Free energy of the spin-½ XY ferromagnet in a field on the hexagonal diamond lattice at T = 3

The infinite hexagonal diamond lattice has sites A, B, C and D in each cell (x,y,z). The bonds are A–B, A–B(−1,0,0), A–B(0,−1,0), A–D(0,0,−1), B–C, C–D, C–D(1,0,0), C–D(0,1,0) and their translates, where a bare letter means cell 0. Each site has Pauli matrices X, Y, Z, and H is the sum of −XᵢXⱼ − YᵢYⱼ over bonds and −Zᵢ over sites. Bound f = −T ln tr e^(−H/T) per site.

Bounds are rounded outwards (lower ones down, upper ones up). Gaps and their scale Δ come from the printed numbers, and Δ is rounded up.

Cover the lattice with copies of a tile of N sites. The product of their Gibbs states gives Nf ≤ −T ln tr e^(−H_tile/T) + ⟨cut bonds⟩ (Gibbs–Bogoliubov). For a lower bound, put bonds related by H's symmetries in one class, and divide each coupling in the tile by the share of its class that the tiles keep. H is then the mean of that tiling's symmetric images, and as f is concave in H, Nf is at least the scaled tile's free energy.

The tile 1 = A, 2 = B, 3 = C, 4 = D has these levels, with Sᶻ = ΣZᵢ/2.
Sᶻ = 0: on ↑↑↓↓, ↑↓↑↓, ↑↓↓↑, ↓↑↑↓, ↓↑↓↑, ↓↓↑↑, [0, −2, 0, 0, 0, 0; −2, 0, −2, −2, 0, 0; 0, −2, 0, 0, −2, 0; 0, −2, 0, 0, −2, 0; 0, 0, −2, −2, 0, −2; 0, 0, 0, 0, −2, 0] gives −2√5, −2, 0 (×2), 2, 2√5
Sᶻ = ±1: on ↑↑↑↓, ↑↑↓↑, ↑↓↑↑, ↓↑↑↑, [0, −2, 0, 0; −2, 0, −2, 0; 0, −2, 0, −2; 0, 0, −2, 0] gives −1 − √5, 1 − √5, −1 + √5, 1 + √5
Sᶻ = ±2: 0
These are without the field, which adds −2 Sᶻ.
The trace is e^(1.75) + e^(1.49) + e^(4/3) + e^(1.08) + e^(2/3) + … ≈ 26.605, and the cut bonds average zero, so f ≤ −2.4608. Scaling 1–2, 3–4 by 3 and 2–3 by 2 makes the trace e^(4.216) + e^(3.44) + 2e^(2.11) + 2e^(4/3) + e^(0.77) + … ≈ 128.52, so f ≥ −3.6421.

These are the bounds from the most compact tiles found, with times that leave out that search.
N | bonds kept | f ≥ | f ≤ | time
4 | 3 of 8 | −3.6421 | −2.4608 | 0.02 s
8 | 8 of 16 | −3.2828 | −2.5299 | 0.05 s
12 | 15 of 24 | −3.1171 | −2.6000 | 2 s

Now order the sites by z, then y, then x, then letter. Give each a shield, a few earlier sites, and let h be its bonds to earlier sites plus its field. By strong subadditivity, f is at least the mean over sites of ⟨h⟩ − T[S(site and shield) − S(shield)]. Each term alone is at least −T ln λmax(R), where R is e^(−h/T) traced over the site.
A has the earlier neighbours B(−1,0,0), B(0,−1,0), D(0,0,−1), and R has eigenvalues 2.321 (×2), 2.372 (×2), 2.789, 2.950, 3.887, 3.945. Its shield then grows by D(0,1,−1).
B has the earlier neighbour A, and R has eigenvalues 2.321, 2.372. Its shield then grows by D(0,1,−1), B(1,−1,0), D(1,0,−1).
C has the earlier neighbour B, and R has eigenvalues 2.321, 2.372. Its shield then grows by C(−1,0,0), C(1,−1,0), C(0,−1,0).
D has the earlier neighbours C, C(−1,0,0), C(0,−1,0), and R has eigenvalues 2.321 (×2), 2.372 (×2), 2.789, 2.950, 3.887, 3.945. Its shield then grows by D(−1,0,0).
So −(3/4) ln(3.945 × 2.372 × 2.372 × 3.945) gives f ≥ −3.36. The Markov entropy decomposition instead minimizes that mean over density matrices that agree wherever their images under H's symmetries overlap, with shields grown to k sites. Its gap to the best tiling's f ≤ −2.6000 is given relative to Δ = 0.808, the most that the best lower bound lets f lie below −T ln 2.
k | unknown averages | f ≥ | gap/Δ | time
1 | 34 | −3.1278 | 65% | 0.3 s
2 | 44 | −2.9705 | 46% | 0.2 s
3 | 92 | −2.9441 | 43% | 0.4 s
4 | 423 | −2.8872 | 36% | 2 s

These are some uncertified averages in the density matrices that attain those bounds, with a dash where none of them holds the sites.
average | k = 1 | k = 2 | k = 4
⟨XX⟩ on A, B | 0.417 | 0.379 | 0.338
⟨XX⟩ on A, D(0,0,−1) | 0.403 | 0.374 | 0.342
⟨Z⟩ on A | 0.196 | 0.212 | 0.219
⟨XX⟩ on B(−1,0,0), B(0,−1,0) | 0.537 | 0.346 | 0.220
⟨XX⟩ on B(−1,0,0), D(0,0,−1) | 0.533 | 0.318 | 0.203
⟨XX⟩ on A, D(0,1,−1) | – | 0.537 | 0.315

With translations as the only lattice symmetry, k = 3 gives −2.9985. For comparison, the high-temperature series −T ln 2 − (5/2)T⁻¹ + (53/12)T⁻³ is no bound. It is set beside the bounds on f here.
T | k = 3 ≥ | tiles ≤ | series
12 | −8.530 | −8.462 | −8.524
6 | −4.593 | −4.441 | −4.555
3 | −2.945 | −2.600 | −2.749
3/2 | −2.525 | −1.893 | −1.398
3/4 | −2.531 | −1.711 | 6.616